H₄³⁺ as a square: a two-sided bound from Temple's inequality, with the next level bounded by Sturmians

An electron moves around these fixed nuclei, with positions (x, y, z) in bohr:
  1: charge 1 at (0.8, 0.8, 0)
  2: charge 1 at (−0.8, 0.8, 0)
  3: charge 1 at (−0.8, −0.8, 0)
  4: charge 1 at (0.8, −0.8, 0)
E is the ground-state energy. In atomic units, without the constant repulsion between the nuclei, H = −∇²/2 + V, where V is the sum over the nuclei of −(charge)/(distance from the nucleus). Write Δ for ∇².
A variational calculation with many Gaussians gives E ≈ −2.5082 (computed). It guides the search, but the proof does not rely on it. The task is to bound E from both sides, without a basis set. Proved bounds are rounded outwards at each step, and the window comes from the printed bounds.

Let E₁ be the next level among states that are even in x, y and z, as the lowest one is. On these states (H − E)(H − E₁) ≥ 0, as no level lies between. For a trial state with mean ⟨H⟩ < E₁ and variance σ² = ⟨H²⟩ − ⟨H⟩², that gives
  ⟨H⟩ − σ²/(E₁ − ⟨H⟩) ≤ E ≤ ⟨H⟩ (Temple's inequality).
E₁ may be replaced by a proved lower bound that is still above ⟨H⟩, but not by a variational estimate, which is too high. So first bound E₁ from below.

Let T = (k² − ∇²)/2. By the Birman–Schwinger principle, H has as many levels below −k²/2 as −kT⁻¹V has eigenvalues above k. For one nucleus of charge Z, that operator's eigenvalues are Z/n, and its eigenfunctions are the Sturmians of shell n, which are hydrogen-like orbitals that all have the exponent k. Keep the shells n ≤ N on each nucleus, and raise its other eigenvalues to Z/(N + 1). In the inner product ⟨f|T|g⟩, that gives
  −kT⁻¹V ≤ C + F,
where the number C is the sum of Z/(N + 1) over the nuclei, and F is the sum of Z(1/n − 1/(N + 1)) times the projection on each shell that is kept. F has finite rank, so its eigenvalues are those of a small matrix of the Sturmians' overlaps. These are polynomials times exponentials, such as (1 + kR) exp(−kR) for two 1s Sturmians a distance R apart. If C plus F's second largest eigenvalue on these states is at most k, then E₁ ≥ −k²/2. Here are the smallest such k, rounded up, as shells are added:
  N | size of the matrix | C | k | F's two largest eigenvalues | −k²/2, rounded down
  1 | 1 | 2.000 | 2.01 | 0.698 and no other | −2.03
  2 | 4 | 1.333 | 1.58 | 1.344, 0.246 | −1.25
  3 | 10 | 1.000 | 1.48 | 1.728, 0.472 | −1.10
At k = 1.48, the condition was verified in interval arithmetic, which proves E₁ ≥ −1.1.

Terms that are alike share a coefficient, and are written as sums:
  Σ is over all the nuclei
  Σ_K is over the pairs (1, 2), (1, 4), (2, 3) and (3, 4), 1.6 apart
  Σ_L is over the pairs (1, 3) and (2, 4), 2.3 apart
  Σ_T is over the triples (1, 2, 3), (1, 4, 3), (2, 1, 4) and (2, 3, 4)
Inside a sum, a, b and d are the electron's distances from the first, second and third nucleus. So |∇a| = 1 and Δa = 2/a, and c = ∇a·∇b is the cosine of the angle between the directions to the two nuclei. Also r² = x² + y² + z².

Now take ψ = P, with P a combination of Slater-like functions, so that Hψ = VP − ΔP/2. The variance is the mean square of Hψ/ψ − ⟨H⟩, the deviation of the local energy. The tables of regions show where that is large, but do not steer the search. Each round scans a fixed list of functions, with exponents and constants sized from the variational calculation, skipping any that are nearly combinations of those in use. Of the candidates that do not raise ⟨H⟩ too far, it keeps the one that gives the least σ². The others shown are sampled afterwards, favouring a low σ² or ⟨H⟩ but leaving out near-ties with the one kept. These rounds are only computed, and the last state is then treated rigorously.

Using the computed E, draw an exponent at random near 0.9√(−2E), and round it. Start with equal orbitals on all the nuclei, P = Σ(exp(−2.1a)).
Then ⟨H⟩ ≈ −2.26 and σ² ≈ 3.0. Temple's correction is about 3.0/1.2 ≈ 2.5.

Round 1. The variance comes from these regions:
  region | probability | share of σ² | mean deviation there
  within 0.5 of a nucleus | 28% | 87% | 1.5
  in between | 71% | 13% | −0.6
  over 2 from every nucleus | 1% | under 0.5% | −0.47
Some of the candidates have these Laplacians:
  f = Σ_L(exp(−2.1a − 1.05b) + exp(−1.05a − 2.1b)), Δf = Σ_L((−4.2/a − 2.1/b + 1.1025(5 + 4c)) exp(−2.1a − 1.05b) + (−2.1/a − 4.2/b + 1.1025(5 + 4c)) exp(−1.05a − 2.1b)).
  f = Σ_K(exp(−1.5a − 1.5b)), Δf = Σ_K((−3/a − 3/b + 4.5 + 4.5c) exp(−1.5a − 1.5b)).
  f = Σ_K((a + b)² exp(−1.05a − 1.05b)), Δf = Σ_K((4(a + b)/a − 2.1(a + b)²/a + 4(a + b)/b − 2.1(a + b)²/b + 4(1 + c) − 8.4(1 + c)(a + b) + 2.205(1 + c)(a + b)²) exp(−1.05a − 1.05b)).
  f = Σ_K(ab exp(−3a − 3b)), Δf = Σ_K((2a/b + 2b/a − 6a(2 + c) − 6b(2 + c) + 2c + 18ab(1 + c)) exp(−3a − 3b)).
  f = Σ_L(ab exp(−1.5a − 1.5b)), Δf = Σ_L((2a/b + 2b/a − 6a − 6b + 2c + 4.5ab − 3ac − 3bc + 4.5abc) exp(−1.5a − 1.5b)).
With the coefficients that minimize σ² for each of the 62 candidates, the results include:
  function | its coefficient | ⟨H⟩ | σ²
  Σ_L(exp(−2.1a − 1.05b) + exp(−1.05a − 2.1b)) | −170 | −2.213 | 1.74
  Σ_T((a + b + d) exp(−0.7a − 0.7b − 0.7d)) | 1.4 | −2.490 | 0.0405
  Σ_K(exp(−1.5a − 1.5b)) | −68 | −2.309 | 1.04
  Σ_K((a + b)² exp(−1.05a − 1.05b)) | 0.40 | −2.365 | 0.242
  Σ_K(ab exp(−3a − 3b)) | 47 | −2.370 | 0.678
  Σ_T(exp(−0.7a − 0.7b − 0.7d)) | 8.1 | −2.496 | 0.0335
  Σ_L(ab exp(−1.5a − 1.5b)) | 9.7 | −2.502 | 0.0542
Keep Σ_T(exp(−0.7a − 0.7b − 0.7d)). Rounded, P = Σ(exp(−2.1a)) + 8 Σ_T(exp(−0.7a − 0.7b − 0.7d)).
Then ⟨H⟩ ≈ −2.496 and σ² ≈ 0.033. Temple's correction is about 0.033/1.4 ≈ 0.024.

Round 2. The variance comes from these regions:
  region | probability | share of σ² | mean deviation there
  within 0.5 of a nucleus | 17% | 20% | 0.01
  in between | 82% | 80% | within ±0.005
  over 2 from every nucleus | 1% | under 0.5% | −0.13
Some of the candidates have these Laplacians:
  f = z² exp(−3√(3 + r²)), Δf = (2 + 9r²z²/(3 + r²) + 3r²z²/((3 + r²)√(3 + r²)) − 21z²/√(3 + r²)) exp(−3√(3 + r²)).
  f = Σ_L(exp(−1.05a − 1.05b)/(a + b)), Δf = Σ_L((−2.1/(a(a + b)) − 2.1/(b(a + b)) + 2.205(1 + c)/(a + b) − 2/(a(a + b)²) − 2/(b(a + b)²) + 4.2(1 + c)/(a + b)² + 4(1 + c)/(a + b)³) exp(−1.05a − 1.05b)).
  f = Σ_K((a − b)² exp(−1.05a − 1.05b)), Δf = Σ_K((4(a − b)/a − 2.1(a − b)²/a − 4(a − b)/b − 2.1(a − b)²/b + 4(1 − c) + 2.205(1 + c)(a − b)²) exp(−1.05a − 1.05b)).
  f = Σ_L(exp(−1.5a − 1.5b)), Δf = Σ_L((−3/a − 3/b + 4.5 + 4.5c) exp(−1.5a − 1.5b)).
  f = Σ_K(exp(−1.05a − 1.05b)), Δf = Σ_K((−2.1/a − 2.1/b + 2.205(1 + c)) exp(−1.05a − 1.05b)).
With the coefficients that minimize σ² for each of the 60 candidates, the results include:
  function | its coefficient | ⟨H⟩ | σ²
  z² exp(−3√(3 + r²)) | 40 | −2.4971 | 0.0298
  Σ_L(exp(−1.05a − 1.05b)/(a + b)) | −13 | −2.5070 | 0.00471
  Σ_K((a − b)² exp(−1.05a − 1.05b)) | no gain (meaning under about 1%)
  Σ_L(exp(−1.5a − 1.5b)) | −15 | −2.5074 | 0.00339
  Σ_K(exp(−1.05a − 1.05b)) | 5.4 | −2.5009 | 0.0227
Keep Σ_L(exp(−1.5a − 1.5b)). Rounded, P = Σ(exp(−2.1a)) + 8.5 Σ_T(exp(−0.7a − 0.7b − 0.7d)) − 15 Σ_L(exp(−1.5a − 1.5b)).
Then ⟨H⟩ ≈ −2.5075 and σ² ≈ 0.0034. Temple's correction is about 0.0034/1.4 ≈ 0.0024.

Round 3. The variance comes from these regions:
  region | probability | share of σ² | mean deviation there
  within 0.5 of a nucleus | 16% | 29% | −0.04
  in between | 83% | 70% | 0.01
  over 2 from every nucleus | 1% | 1% | −0.024
Some of the candidates have these Laplacians:
  f = Σ(a exp(−2.1a)), Δf = Σ((2/a − 8.4 + 4.41a) exp(−2.1a)).
  f = Σ(exp(−2.1a)/(3 + a)), Δf = Σ((−4.2/(a(3 + a)) + 4.41/(3 + a) − 2/(a(3 + a)²) + 4.2/(3 + a)² + 2/(3 + a)³) exp(−2.1a)).
  f = Σ_K(exp(−3a − 3b)), Δf = Σ_K((−6/a − 6/b + 18 + 18c) exp(−3a − 3b)).
  f = z² exp(−2.1√(3 + r²))/(3 + r²), Δf = (2/(3 + r²) − 14.7z²/((3 + r²)√(3 + r²)) − 14z²/(3 + r²)² + 4.41r²z²/(3 + r²)² + 10.5r²z²/((3 + r²)²√(3 + r²)) + 8r²z²/(3 + r²)³) exp(−2.1√(3 + r²)).
  f = Σ_L((a² − b²) exp(−3a) + (b² − a²) exp(−3b)), Δf = Σ_L((−18a + 6b²/a + 9a² − 9b² + 12bc) exp(−3a) + (6a²/b − 18b − 9a² + 12ac + 9b²) exp(−3b)).
With the coefficients that minimize σ² for each of the 58 candidates, the results include:
  function | its coefficient | ⟨H⟩ | σ²
  Σ(a exp(−2.1a)) | 0.37 | −2.50809 | 5.75×10⁻⁴
  Σ(exp(−2.1a)/(3 + a)) | −1.5 | −2.50791 | 0.00114
  Σ_K(exp(−3a − 3b)) | −2.3 | −2.50750 | 0.00299
  Σ_T((a + b + d) exp(−0.7a − 0.7b − 0.7d)) | 0.20 | −2.50757 | 0.00291
  z² exp(−2.1√(3 + r²))/(3 + r²) | −6.0 | −2.50758 | 0.00317
  Σ_L((a² − b²) exp(−3a) + (b² − a²) exp(−3b)) | 0.030 | −2.50762 | 0.00231
Keep Σ(a exp(−2.1a)). Rounded, P = Σ(exp(−2.1a)) + 5.7 Σ_T(exp(−0.7a − 0.7b − 0.7d)) − 7 Σ_L(exp(−1.5a − 1.5b)) + 0.37 Σ(a exp(−2.1a)).
Then ⟨H⟩ ≈ −2.50808 and σ² ≈ 5.8×10⁻⁴. Temple's correction is about 5.8×10⁻⁴/1.4 ≈ 4.1×10⁻⁴.

Round 4. The variance comes from these regions:
  region | probability | share of σ² | mean deviation there
  within 0.5 of a nucleus | 17% | 33% | within ±0.0005
  in between | 82% | 65% | within ±0.0005
  over 2 from every nucleus | 1% | 2% | 0.017
Some of the candidates have these Laplacians:
  f = Σ_K((a² − b²) exp(−3a) + (b² − a²) exp(−3b)), Δf = Σ_K((−18a + 6b²/a + 9a² − 9b² + 12bc) exp(−3a) + (6a²/b − 18b − 9a² + 12ac + 9b²) exp(−3b)).
  f = Σ_K(ab exp(−1.05a − 1.05b)), Δf = Σ_K((2a/b + 2b/a − 2.1a(2 + c) − 2.1b(2 + c) + 2c + 2.205ab(1 + c)) exp(−1.05a − 1.05b)).
  f = Σ_L(exp(−3a − 3b)), Δf = Σ_L((−6/a − 6/b + 18 + 18c) exp(−3a − 3b)).
  f = Σ_L(ab exp(−3a − 3b)), Δf = Σ_L((2a/b + 2b/a − 6a(2 + c) − 6b(2 + c) + 2c + 18ab(1 + c)) exp(−3a − 3b)).
  f = Σ_L(b² exp(−2.1a) + a² exp(−2.1b)), Δf = Σ_L((6 − 4.2b²/a + 4.41b² − 8.4bc) exp(−2.1a) + (6 − 4.2a²/b + 4.41a² − 8.4ac) exp(−2.1b)).
With the coefficients that minimize σ² for each of the 54 candidates, the results include:
  function | its coefficient | ⟨H⟩ | σ²
  Σ_K((a² − b²) exp(−3a) + (b² − a²) exp(−3b)) | 0.011 | −2.50809 | 4.58×10⁻⁴
  Σ_K(ab exp(−1.05a − 1.05b)) | 0.015 | −2.50809 | 5.66×10⁻⁴
  z² exp(−2.1√(3 + r²))/(3 + r²) | 2.2 | −2.50809 | 5.42×10⁻⁴
  Σ_L(exp(−3a − 3b)) | 19 | −2.50810 | 4.66×10⁻⁴
  Σ_L(ab exp(−3a − 3b)) | −17 | −2.50808 | 4.82×10⁻⁴
  Σ_L(b² exp(−2.1a) + a² exp(−2.1b)) | −0.014 | −2.50810 | 4.23×10⁻⁴
Keep Σ_L(b² exp(−2.1a) + a² exp(−2.1b)). Rounded, P = Σ(exp(−2.1a)) + 4.9 Σ_T(exp(−0.7a − 0.7b − 0.7d)) − 6.2 Σ_L(exp(−1.5a − 1.5b)) + 0.39 Σ(a exp(−2.1a)) − 0.014 Σ_L(b² exp(−2.1a) + a² exp(−2.1b)).
Then ⟨H⟩ ≈ −2.50810 and σ² ≈ 4.3×10⁻⁴. Temple's correction is about 4.3×10⁻⁴/1.4 ≈ 3.1×10⁻⁴.
One more round finds a smaller σ², but it is below the search's preset floor on σ², so that state is not kept, and the search stops.

For the last state kept, integration with interval arithmetic on boxes, with separate bounds at the nuclei and far away, gives −2.508106 ≤ ⟨H⟩ ≤ −2.508085 and σ² ≤ 4.33×10⁻⁴. Temple's correction is at most 4.33×10⁻⁴/1.40 ≤ 3.10×10⁻⁴, which proves −2.508416 ≤ E ≤ −2.508085, a window of 3.3×10⁻⁴.